Stretching zero-point energy of OCSe

Consider the 2 bonds of OCSe, leaving out all other motion: 1 is C–O (1.152 Å, a = 2.33 Å⁻¹); 2 is C–Se (1.716 Å, a = 1.9 Å⁻¹). With Δrᵢ a bond's extension and aᵢ its Morse parameter, let xᵢ = aᵢΔrᵢ ∈ ℝ, pᵢ = −i∂/∂xᵢ and yᵢ = 1 − exp(−xᵢ). Wilson's kinetic matrix and B3LYP/def2-TZVPP force constants, rounded and without couplings under 0.4%, give symmetric matrices g and f. In cm⁻¹, H = p·gp + y·fy, with

p·gp = 13.35p₁² + 5.833p₂² − 12.44p₁p₂,
y·fy = 77960y₁² + 38850y₂² + 11140y₁y₂.

Bound its lowest eigenvalue E. All claims are about this model, not about experiment.

Bounds, including any figure marked "at least" or "at most", are rounded outwards (lower ones down, upper ones up); within lower bounds, ε and d·η/2 are rounded up, and the bonds' energies down, while the full N is shrunk slightly. The percentages below come from the printed numbers.

Uncoupled, each bond would be a Morse oscillator with energy √(gᵢᵢfᵢᵢ) − gᵢᵢ/4, in all 1016.842 + 474.580 = 1491.422. Since |2gᵢⱼpᵢpⱼ| ≤ ε(gᵢᵢpᵢ² + gⱼⱼpⱼ²) for ε = |gᵢⱼ|/√(gᵢᵢgⱼⱼ), and likewise for f, paying for the cross terms leaves the shares (0.295, 0.295) of the gᵢᵢ and (0.898, 0.898) of the fᵢᵢ. So E ≥ 524.09 + 244.58 = 768.67, and with one quantum in bond 2 the next level is at least 1255.25.

Completing a square with any vector field F(x) gives p·gp ≥ div F − F·g⁻¹F. Take F = N(y − η) for a matrix N with diagonal d, so that div F = Σdᵢ(1 − yᵢ), and put η = f⁻¹d/2. What remains is a quadratic form, and

E ≥ tr N − d·η/2 whenever f − Nᵀg⁻¹N ⪰ 0.

For N = diag(658.8, 219) that matrix has the pivots 13300, 0.747, and E ≥ 877.8 − 1.59. The choice N = √(gf) makes the matrix vanish. Its trace is half the sum of the harmonic frequencies 656.4, 2088.4, which before their rounding is at least 1372.41. It has d = (982.82, 389.60) and η = (0.00601, 0.00415), whose unrounded values give d·η/2 ≤ 3.77. A rounded version that passes the test exactly is N = [982.81, −121.89; −329.65, 389.59], which gives 1368.63.

From above, take the product of exp(−bᵢ(1 − mᵢ)xᵢ + bᵢyᵢ), with b = (76.42, 81.61) and means ⟨y⟩ = m = (0.00617, 0.00524). Its energy is 743.72 (kinetic) + 743.70 (variances) + 4.39 (m·fm). Ritz's method multiplies it by polynomials in y. Each distance below is to the best opposite bound, 1368.64 or 1368.94, relative to the anharmonic correction 3.77.

method | bound | distance | time
N diagonal | ≥ 876.21 | 13100% | 30 ms
N full (4 entries) | ≥ 1368.64 | 8.0% | 2 ms
degree 0 (1 function) | ≤ 1491.9 | 3270% | 10 ms
degree 2 (6 functions) | ≤ 1382.3 | 362% | 10 ms
degree 4 (15 functions) | ≤ 1370.7 | 55% | 10 ms
degree 6 (28 functions) | ≤ 1369.20 | 15% | 10 ms
degree 8 (45 functions) | ≤ 1368.98 | 9.0% | 20 ms
degree 12 (91 functions) | ≤ 1368.94 | 8.0% | 20 ms

Temple's inequality cannot start, since 1255.25 is 114 below the trial energy. So 1368.64 ≤ E ≤ 1368.94 for OCSe, and the uncoupled value is too high by at least 120.

Relative to the diagonal, bonds 1 and 2 are coupled by −0.705 in g and 0.101 in f, and their y's have correlation −0.422 in the Ritz state. Ignoring it costs at most 500 from below (N diagonal) and at most 130 from above (a product).

Gaps and ratios use the printed bounds unless stated. Intermediate decimals and uncertified values are each rounded from full precision. The final lower bound is that of the full N, kept to eight decimals. The rounded N that is printed proves less.